Temple's bound for H₆⁵⁺ as a piece of the body-centred cubic lattice

Nuclei 1–6, each of charge 1, are fixed at (0,1,0), (0,1,2), (1,0,1), (1,2,1), (2,1,0) and (3,2,1), in units of 3/√3. An electron in ℝ³, at distances r₁, …, r₆ from them, has H = −½Δ − 1/r₁ − … − 1/r₆ in atomic units. We enclose its ground energy E from a trial function's mean ⟨H⟩ and variance σ².

Bounds are rounded outwards (lower ones down, upper ones up), and gaps come from the printed numbers. Each basis's ⟨H⟩ and Eckart's numerator are rounded up, and ρ and Eckart's denominator down.

The point group is C₁, and no two sites are equivalent. The distances, which the sums use unrounded, are
site | to 1 | to 2 | to 3 | to 4 | to 5 | to 6 | others' charge/distance, summed | ⟨H⟩ in its 1s orbital
1 | 0 | 3.46 | 3 | 3 | 3.46 | 5.74 | 1.42 | −1.91
2 | 3.46 | 0 | 3 | 3 | 4.90 | 5.74 | 1.33 | −1.83
3 | 3 | 3 | 0 | 3.46 | 3 | 4.90 | 1.49 | −1.98
4 | 3 | 3 | 3.46 | 0 | 3 | 3.46 | 1.58 | −2.06
5 | 3.46 | 4.90 | 3 | 3 | 0 | 3 | 1.49 | −1.98
6 | 5.74 | 5.74 | 4.90 | 3.46 | 3 | 0 | 1.17 | −1.67

If ρ is at most the next level, then ⟨(H−E)(H−ρ)⟩ ≥ 0, so E ≥ ⟨H⟩ − σ²/(ρ − ⟨H⟩) once ⟨H⟩ < ρ. Birman–Schwinger with N Sturmian shells on each of the 6 sites and a bounded tail certifies these floors under the first three levels:
N | lowest | second | third | time
2 | −3.58 | −3.56 | −3.56 | 20 ms
4 | −2.38 | −2.18 | −2.15 | 60 ms
6 | −2.29 | −2.00 | −1.98 | 0.3 s
8 | −2.276 | −1.973 | −1.947 | 1.7 s
So take ρ = −1.98.

As a first trial function u, add up
5e^(−0.8r₁²);
3e^(−0.8r₂²);
e^(−0.1r₃²) + 7e^(−0.8r₃²);
2e^(−0.1r₄²) + 10e^(−0.8r₄²);
e^(−0.1r₅²) + 7e^(−0.8r₅²);
e^(−0.8r₆²).
With T = −½Δ and V = T − H, normalized u has ⟨T⟩ = 0.399, ⟨V⟩ = 2.519, ‖Tu‖² = 0.665, 2⟨Tu,Vu⟩ = 2.877 and ⟨V²⟩ = 7.175. So ⟨H⟩ is in [−2.120, −2.119] and σ² = ‖Hu‖² − ⟨H⟩² ≈ 0.665 − 2.877 + 7.175 − 4.492, from unrounded integrals, is at most 0.472, which gives E ≥ −2.120 − 0.472/0.139 ≥ −5.52.

Now give each site Gaussians with exponents 0.02×2.5ʲ, j = 0–31 for s, 1–10 for p, 1–6 for d and 2–4 for f; the interval integrals take 14 s. Temple uses the Ritz vector, and Lehmann's bound is Temple's maximized over the basis, which grows in j or in angular momentum, whichever gives the smaller σ². The split is the percentage of σ² within 0.12 of a site, from 0.12 to 1.2, and beyond 1.2 (uncertified).
basis | size | ⟨H⟩ | σ² ≤ | split | Temple | Lehmann | its gap/(−E)
s, j≤3 | 24 | −2.164 | 0.329 | 29/49/22 | −3.96 | −3.85 | 74%
sp, j≤3 | 78 | −2.222 | 0.236 | 36/54/10 | −3.20 | −3.10 | 39%
sp, j≤6 | 150 | −2.263 | 0.169 | 83/14/3 | −2.87 | −2.75 | 21%
sp, j≤10 | 246 | −2.264 | 0.0396 | 84/4/12 | −2.41 | −2.40 | 6.0%
sp, j≤15 | 276 | −2.2647 | 0.00965 | 37/14/49 | −2.299 | −2.295 | 1.3%
spd, j≤15 | 456 | −2.2671 | 0.00385 | 89/3/8 | −2.281 | −2.280 | 0.57%
spd, j≤20 | 486 | −2.26714 | 0.000768 | 47/13/40 | −2.2699 | −2.2695 | 0.10%
spdf, j≤20 | 612 | −2.26722 | 0.000377 | 93/2/5 | −2.2686 | −2.2685 | 0.056%
spdf, j≤25 | 642 | −2.267228 | 6.45×10⁻⁵ | 58/14/28 | −2.26746 | −2.26743 | 0.0089%
spdf, j≤31 | 678 | −2.2672284 | 3.13×10⁻⁵ | 13/28/59 | −2.267338 | −2.267310 | 0.0036%
In the last row Temple's bound is 3.13×10⁻⁵/0.287 ≈ 0.00011 under ⟨H⟩, and beats the Sturmian floor −2.276.

Raising the top exponent from 1.8×10⁶ to 1.8×10⁸ divides σ² by 5.8 and lifts Temple's bound by 0.0011, while the unrounded ⟨H⟩ moves by less than 10⁻⁹. A missing cusp costs variance in proportion to (charge × ψ)² at the site. The best ψ has |ψ| = 0.19 at {1}, |ψ| = 0.12 at {2}, |ψ| = 0.24 at {3}, |ψ| = 0.32 at {4}, |ψ| = 0.22 at {5} and |ψ| = 0.045 at {6}, which, counting every site, predicts shares of 14%, 5%, 22%, 39%, 19% and 1% (rounded to total 100%); within 0.12 of the sites, the row spdf, j≤20 has 13%, 6%, 21%, 40%, 19% and 1% (rounded to total 100%).

Leaving out some of the 678 functions moves the two unrounded bounds as follows:
left out | ⟨H⟩ rises by | Lehmann falls by
j>10 | 6.4×10⁻⁶ | 0.10
exponents up to 0.05 | 3.4×10⁻⁷ | 4.3×10⁻⁶
p | 0.0014 | 0.022
d | 0.0015 | 0.011
f | 8.6×10⁻⁵ | 0.00095
those on {1} | 0.0056 | 0.014
those on {2} | 0.0025 | 0.0051
those on {3} | 0.0088 | 0.013
those on {4} | 0.016 | 0.027
those on {5} | 0.0076 | 0.0086
those on {6} | 0.00042 | 0.0013

The second level's floor from N = 2, −3.56, is under E itself and can't serve as ρ. With ρ = −2.18 from N = 4, Temple's last gap would be 0.00036 in place of 0.00011. Lehmann's method with two levels under ρ = −1.95 gives E ≥ −2.267303. Its floor for the second level, with the second Ritz value, puts that level in [−1.9617, −1.9561], which is [0.3055, 0.3113] above E. By Eckart's inequality, at most (⟨H⟩ − E)/(ρ − E) ≤ 7.5×10⁻⁵/0.287 ≤ 0.00027 of the last Ritz vector's squared norm lies outside the true state. Altogether −2.267303 ≤ E ≤ −2.2672284.